Contact forces on a line: energy bounds for AAAABC with masses 1 : 6 : 3

Particles on a continuous line, at zero total momentum, have H = Σpᵢ²/2mᵢ − Σgᵢⱼ δ(xᵢ − xⱼ), with ħ = 1, masses m_A = 1, m_B = 6 and m_C = 3, and couplings g_AA = 1, g_AB = 4, g_AC = 1 and g_BC = 2. Like particles are bosons. Bound the bottom E of the spectrum of AAAABC, and test its stability.

Bounds given as decimals are rounded outwards (lower ones down, upper ones up), and decimal values of ε down. Percentages come from the printed numbers.

Pairs. If the kinetic energy is shared out as Σaᵢⱼpᵢⱼ², with pᵢⱼ conjugate to xᵢ − xⱼ, each attractive pair contributes at least −g²/4a. With μ the reduced mass, the naive a = 1/(10μ) drops the pairs' overall motion, and Hall and Post's a = (mᵢ + mⱼ)/(2μΣm) does not. Their optimized version also mixes spectators' momenta into each pᵢⱼ (particles are numbered alphabetically). Percentages are gaps to the best upper bound, relative to its size.
The attractive pairs AA, AB, AC and BC get a = (1/5, 7/60, 2/15, 1/20) and E ≥ 6 × (−5/4) + 4 × (−240/7) + 4 × (−15/8) − 20 = −1205/7 (210%), or a = (2/13, 49/156, 8/39, 9/52) and E ≥ 6 × (−13/8) + 4 × (−624/49) + 4 × (−39/32) − 52/9 ≥ −71.35 (29%). With p₁₂ = (p₁ − p₂)/2, p₁₅ = (p₁ − p₅)/2 − (59/156)(p₂ + p₃ + p₄) − (19/52)p₆, p₁₆ = (p₁ − p₆)/2 − (16/105)(p₂ + p₃ + p₄) − (1/7)p₅ and p₅₆ = (p₅ − p₆)/2 + (9/32)(p₁ + p₂ + p₃ + p₄), the shares can be a = (0.13563, 0.40640, 0.11966, 0.15948), rounded down, and E ≥ −65.06 (17%).

Orderings. Cut space into the orderings of the particles, and split each contact's g into shares y and y′ for the two orderings that meet there. In one ordering, give the particles numbers u that step up by y from left to right. Completing the squares |∂ᵢΨ + 2mᵢuᵢΨ|², with Σmu shifted to 0, absorbs those shares and leaves the energy ε = −2[Σmu² − (Σmu)²/Σm], so E ≥ min ε. One choice is y = g/2. Another is Barta's, 2mᵢuᵢ = −∂ᵢ ln ψ for ψ = exp(−Σκᵢⱼ|xᵢ − xⱼ|) with κ = μg, and then ε is ψ's local energy. Mirror images are counted together.
Here κ = 1/2 (AA), 24/7 (AB), 3/4 (AC) and 4 (BC).
ordering | ε for y = g/2 | 2mu from ψ | its ε
AAAABC | −769/13 | −159/28, −131/28, −103/28, −75/28, 68/7, 7 | −53.46
AAAACB | −349/13 | −159/28, −131/28, −103/28, −75/28, −1, 124/7 | −63.74
AAABAC | −1084/13 | −159/28, −131/28, −103/28, 20/7, 117/28, 7 | −2879/56
AAABCA | −619/13 | −159/28, −131/28, −103/28, 20/7, 11/2, 159/28 | −1559/28
AAACAB | −760/13 | −159/28, −131/28, −103/28, −5/2, −33/28, 124/7 | −61.72
AAACBA | −409/13 | −159/28, −131/28, −103/28, −5/2, 76/7, 159/28 | −1703/28
AABAAC | −1073/13 | −159/28, −131/28, −4, 89/28, 117/28, 7 | −50.35
AABACA | −964/13 | −159/28, −131/28, −4, 89/28, 11/2, 159/28 | −54.62
AABCAA | −499/13 | −159/28, −131/28, −4, 4, 131/28, 159/28 | −58.14
AACAAB | −821/13 | −159/28, −131/28, −4, −61/28, −33/28, 124/7 | −58.96
AACABA | −856/13 | −159/28, −131/28, −4, −61/28, 76/7, 159/28 | −3251/56
ABAAAC | −1048/13 | −159/28, −76/7, 61/28, 89/28, 117/28, 7 | −2815/56
ABAACA | −941/13 | −159/28, −76/7, 61/28, 89/28, 11/2, 159/28 | −1527/28
ACAAAB | −904/13 | −159/28, −11/2, −89/28, −61/28, −33/28, 124/7 | −55.44
BAAAAC | −1009/13 | −124/7, 33/28, 61/28, 89/28, 117/28, 7 | −51.17
Halving is limited by AAABAC, where u = (0, 1/2, 1, 3, 5, 11/2) and E ≥ −2[171 − 41²/13] = −1084/13 (50%). Barta's choice is limited by AAAACB, and gives E ≥ −63.74 (15%).

Best shares. Maximizing min ε, with y + y′ ≥ g at each contact, is a convex problem, whose solution is rounded here. The last column compares its multipliers with the orderings' probabilities in the best one-term trial state, each rounded so that they add up to 1.
ordering | y | ε | probability
AAAABC | 0.5, 0.5, 0.5, 2.089, 0.631 | −55.60 | 0.059 / 0.061
AAAACB | 0.5, 0.5, 0.5, 1.207, 1.369 | −55.61 | 0.030 / 0.027
AAABAC | 0.5, 0.5, 2.052, 1.911, −0.693 | −55.61 | 0.080 / 0.087
AAABCA | 0.5, 0.5, 2.053, 0.818, 1.693 | −55.62 | 0.121 / 0.123
AAACAB | 0.5, 0.5, 1.306, −0.207, 2.012 | −55.59 | 0.030 / 0.027
AAACBA | 0.5, 0.5, 1.373, 1.182, 1.988 | −55.60 | 0.090 / 0.086
AABAAC | 0.5, 2.011, 1.948, 0.5, −0.638 | −55.61 | 0.073 / 0.081
AABACA | 0.5, 2.018, 1.947, −0.534, 1.638 | −55.61 | 0.115 / 0.114
AABCAA | 0.5, 2.019, 1, 1.534, 0.5 | −55.60 | 0.136 / 0.137
AACAAB | 0.5, 1.425, −0.306, 0.5, 2.017 | −55.61 | 0.028 / 0.025
AACABA | 0.5, 1.473, −0.373, 1.981, 1.983 | −55.57 | 0.086 / 0.081
ABAAAC | 1.969, 1.989, 0.5, 0.5, −0.594 | −55.60 | 0.044 / 0.048
ABAACA | 1.978, 1.982, 0.5, −0.473, 1.594 | −55.60 | 0.071 / 0.067
ACAAAB | 1.558, −0.425, 0.5, 0.5, 2.022 | −55.59 | 0.023 / 0.021
BAAAAC | 2.031, 0.5, 0.5, 0.5, −0.558 | −55.61 | 0.014 / 0.015
So E ≥ −55.62, and with six decimals in y, E ≥ −55.599 (0.14%, 0.1 s).

Upper bounds. The state exp(−Σ c × gap between neighbours) is continuous if each rate c depends only on the two groups that the gap separates, and an ordering then has weight Π1/c, as does its mirror image.
Barta's ψ has c = 159/28 (A|AAABC), 124/7 (B|AAAAC), 7 (C|AAAAB), 145/14 (AA|AABC), 463/28 (AB|AAAC), 313/28 (AC|AAAB), 117/7 (BC|AAAA), 393/28 (AAA|ABC) and 201/14 (AAB|AAC), and the weighted mean of its unrounded ε gives E ≤ −55.36. Rates (5.6, 18, 7.9, 10, 17, 12, 17, 14, 15) give −55.386, and a sum of six such terms gives −55.521 (11 s).

Result. The same method bounds the fragments, whose energies are the break-up thresholds. For the whole cluster, −55.599 ≤ E ≤ −55.521. The thresholds obey E(AAAAB) ≥ −40.320, E(AAABC) ≥ −38.715, E(AAAB) + E(AC) ≥ −27.142 and E(AABC) + E(AA) ≥ −24.902, and the rest are no lower than the last, so AAAABC is stable by at least 15.